Barta's bound for the XXZ model on a triangulated polyhedron with 12 vertices

For 12 spins 1/2, H = Σ (−SᵢˣSⱼˣ − SᵢʸSⱼʸ + SᵢᶻSⱼᶻ) over 30 bonds: the path 1–2–…–12, 1–3, 1–5, 1–6, 2–4, 2–5, 3–6, 3–12, 4–7, 4–8, 4–12, 5–7, 6–11, 6–12, 7–9, 7–11, 8–10, 8–12, 9–11, 10–12. Bound the lowest energy E with total Sᶻ = 0, and the step from E to the lowest energy with Sᶻ = 1.

Bounds are rounded outwards (lower ones down, upper ones up) unless marked “about”. Errors and the step's range come from the printed bounds.

Every exchange element is −1/2, though the graph has odd loops, so E ≥ min Hψ/ψ for any ψ > 0 on the 924 configurations with 6 spins down. If a counts antiparallel bonds, ψ = 1 has Hψ/ψ = 7.5 − a. As a is at most 20 and averages 30×2×6×6/(12×11) = 180/11, −12.5 ≤ E ≤ −8.863.

Take ψ = tᵃ with t = 1.18. Exchanging an antiparallel bond's spins adds −½t^(the change in a) to the diagonal energy. The worst configuration at each a:
a | configurations | down spins of the worst | Hψ/ψ
20 | 52 | {2,3,6,7,8,10} | −2.5 − ½(12t⁻¹ + 8t⁻²) ≥ −10.458
19 | 120 | {1,2,6,7,8,10} | −2 − ½(3t + 4 + 7t⁻¹ + 2t⁻² + 3t⁻³) ≥ −10.368
18 | 132 | {2,3,6,7,8,9} | −1.5 − ½(t² + 6t + 2 + 6t⁻¹ + 3t⁻²) ≥ −10.356
17 | 160 | {1,3,5,8,9,10} | −1 − ½(2t³ + 3t² + 3t + 1 + 6t⁻¹ + 2t⁻³) ≥ −10.153
16 | 138 | {1,3,4,7,8,9} | −0.5 − ½(4t³ + 3t² + 4t + 2 + 2t⁻¹ + t⁻²) ≥ −10.442
15 | 136 | {1,2,4,7,8,9} | −½(t⁵ + 2t⁴ + 3t³ + 2t² + 2t + 4t⁻¹ + t⁻³) ≥ −10.119
14 | 116 | {1,4,5,7,8,9} | 0.5 − ½(2t⁵ + 2t⁴ + 4t³ + t² + 2t + 2 + t⁻²) ≥ −10.248
13 | 24 | {2,3,4,5,7,8} | 1 − ½(t⁶ + t⁵ + 2t³ + 3t² + 5t + t⁻¹) ≥ −8.600
12 | 28 | {2,4,5,7,8,9} | 1.5 − ½(2t⁶ + 4t⁵ + 4t³ + 2t²) ≥ −10.454
11 | 8 | {1,2,4,5,6,7} | 2 − ½(3t⁴ + 4t³ + 2t + 2t⁻¹) ≥ −6.222
10 | 8 | {1…5,7} | 2.5 − ½(t⁶ + 2t⁵ + 2t³ + 2t² + 2t + t⁻²) ≥ −5.713
8 | 2 | {1…6} | 3.5 − ½(4t⁵ + 4t²) ≥ −3.861
So E ≥ −10.458. Raising t worsens the row a = 12, and lowering it a = 20. Numerically, those values of a hold 0.25% and 16% of the true state's weight.

For comparison, H is half the sum of the stars of 4, 5 and 6 bonds around every site, with the minima −(4 + 2)/4, −(5 + 2)/4 and −(6 + 2)/4, so E ≥ ½(−4×1.5 − 4×1.75 − 4×2) = −10.5.

The eigenvector certifies −9.79585 ≤ E ≤ −9.79584. Barta's and Rayleigh's bounds, each optimized, with parameters counted after symmetry and errors relative to that upper end:
  tᵃ (1 parameter): −10.457 (6.7%) and −9.730 (0.67%)
  a factor per bond (6 parameters): −10.236 (4.5%) and −9.762 (0.35%)
  + pairs at distance 2 (12 parameters): −10.003 (2.1%) and −9.7941 (0.018%)
  + all pairs (12 parameters): −10.003 (2.1%) and −9.7941 (0.018%)
Rayleigh's best t is about 1.222, and at its unrounded value Barta's bound is about −12.4.

With 5 spins down, such functions give [−9.575, −9.3314]. So by them alone the step lies between −9.575 + 9.7941 = 0.2191 and −9.3314 + 10.003 = 0.6716. That sector's eigenvector certifies [−9.33569, −9.33568], and the two eigenvectors narrow the difference to [0.46015, 0.46017].